Glauber dynamics of a lattice gas on the honeycomb lattice

Every site of the honeycomb lattice (each site has 3 neighbours) has a particle (●) or none (○). A configuration's weight has a factor 1/3 per bond with both ends occupied and 3/2 per particle. At rate 1 each site is redrawn given the rest. Bound the generator's least nonzero decay rate Δ, for all large periodic systems whose sides are multiples of 6 cells.

All bounds and ranges are rounded outwards (lower limits down, upper ones up). The percentage width comes from the printed bounds.

Dobrushin's bound. A one-site difference between two coupled copies heals at rate 1. It spreads to a neighbour no faster than its influence, the total variation by which it changes that neighbour's law. So Δ ≥ 1 − Σ influence. Throughout, outside neighbours are treated as independent, even if shared or adjacent, which only adds cases. A site's law, as one neighbour (the partner) changes, with one row for each value of its odds:
other neighbours | odds ●:○ without the partner | P(●) if the partner is ●, ○ | influence
●● | 1:6 | 1/19, 1/7 | 12/133
●○ | 1:2 | 1/7, 1/3 | 4/21
○○ | 3:2 | 1/3, 3/5 | 4/15
Here 1 − (3·4/15) gives Δ ≥ 1/5.

Pairs. Minus the generator is a sum H of projectors hₓ = 1 − (conditional average over site x), which commute unless adjacent, so H² ≥ H + Σ{h,h′} over bonds. Also {h,h′} ≥ −c(h + h′), with c the two sites' maximal correlation given the rest. The largest distinct values:
their odds without each other | joint weights | c²
3:2, 3:2 | [[3,6], [6,4]] | 24²/(9·10·9·10) = 16/225
So the largest c equals the largest influence, and this gains nothing on Dobrushin.

The coefficient of h may depend on the other sites, which h leaves alone. An exact check shows {h,h′} + ah + a′h′ ≥ 0 with these a, listed by the site's odds without its partner, for partner ●, ○:
1:6 → 0.23, 0.09; 3:2 → 0.33, 0.23; 1:2 → 0.29, 0.17
Over its bonds, a site's a add up to 3·0.23 = 0.69 amid ●●●; 0.09 + 2·0.29 = 0.67 amid ●●○; 0.33 + 2·0.17 = 0.67 amid ●○○; 3·0.23 = 0.69 amid ○○○. The largest possible sum is 0.69, so Δ ≥ 0.31.

Clusters. A semidefinite program shares the products in H² among the bonds and the connected sets of k sites, so that each set's Σb{h,h′} + Σah is ≥ 0 for every boundary. Then Δ ≥ 1 − Σa, summed over the sets that contain a site.
k | shapes | boundary cases | Δ ≥ (each a constant) | Δ ≥ (each a depends on the neighbours) | unknowns in the latter | seconds
2 | 1 | 6 | 0.199 | 0.339 | 6 | 0.01
3 | 1 | 18 | 0.259 | 0.352 | 20 | 0.02
4 | 2 | 37 | 0.342 | 0.363 | 36 | 0.1
5 | 2 | 84 | 0.346 | 0.366 | 65 | 2
Without the positive products of non-neighbours, k = 5 gives 0.351.

Upper bound. Δ ≤ ⟨H²⟩/⟨H⟩ for any test function. Take Σεₓuₓ, with u = 1, 0 on ●, ○ and ε alternating in sign. With dₓ = hₓuₓ, the ratio is 1 + 2Σ_bonds Re(ε*ε′)⟨dd′⟩/Σ_sites |ε|²⟨d²⟩. Each average lies between its extremes over all boundary conditions of a surrounding patch:
patch | ⟨d²⟩ | ⟨dd′⟩ | Δ ≤
6 sites (0.01 s) | 0.16 to 0.227 | 0.0309 to 0.055 | 0.592
10 sites (0.01 s) | 0.168 to 0.209 | 0.033 to 0.0495 | 0.527
14 sites (0.02 s) | 0.178 to 0.205 | 0.0352 to 0.0431 | 0.485
20 sites (0.5 s) | 0.188 to 0.202 | 0.0375 to 0.0422 | 0.444
Per cell, the last is 1 + (−6·0.0375)/(2·0.202). So 0.366 ≤ Δ ≤ 0.444, a width of 18% of the upper bound.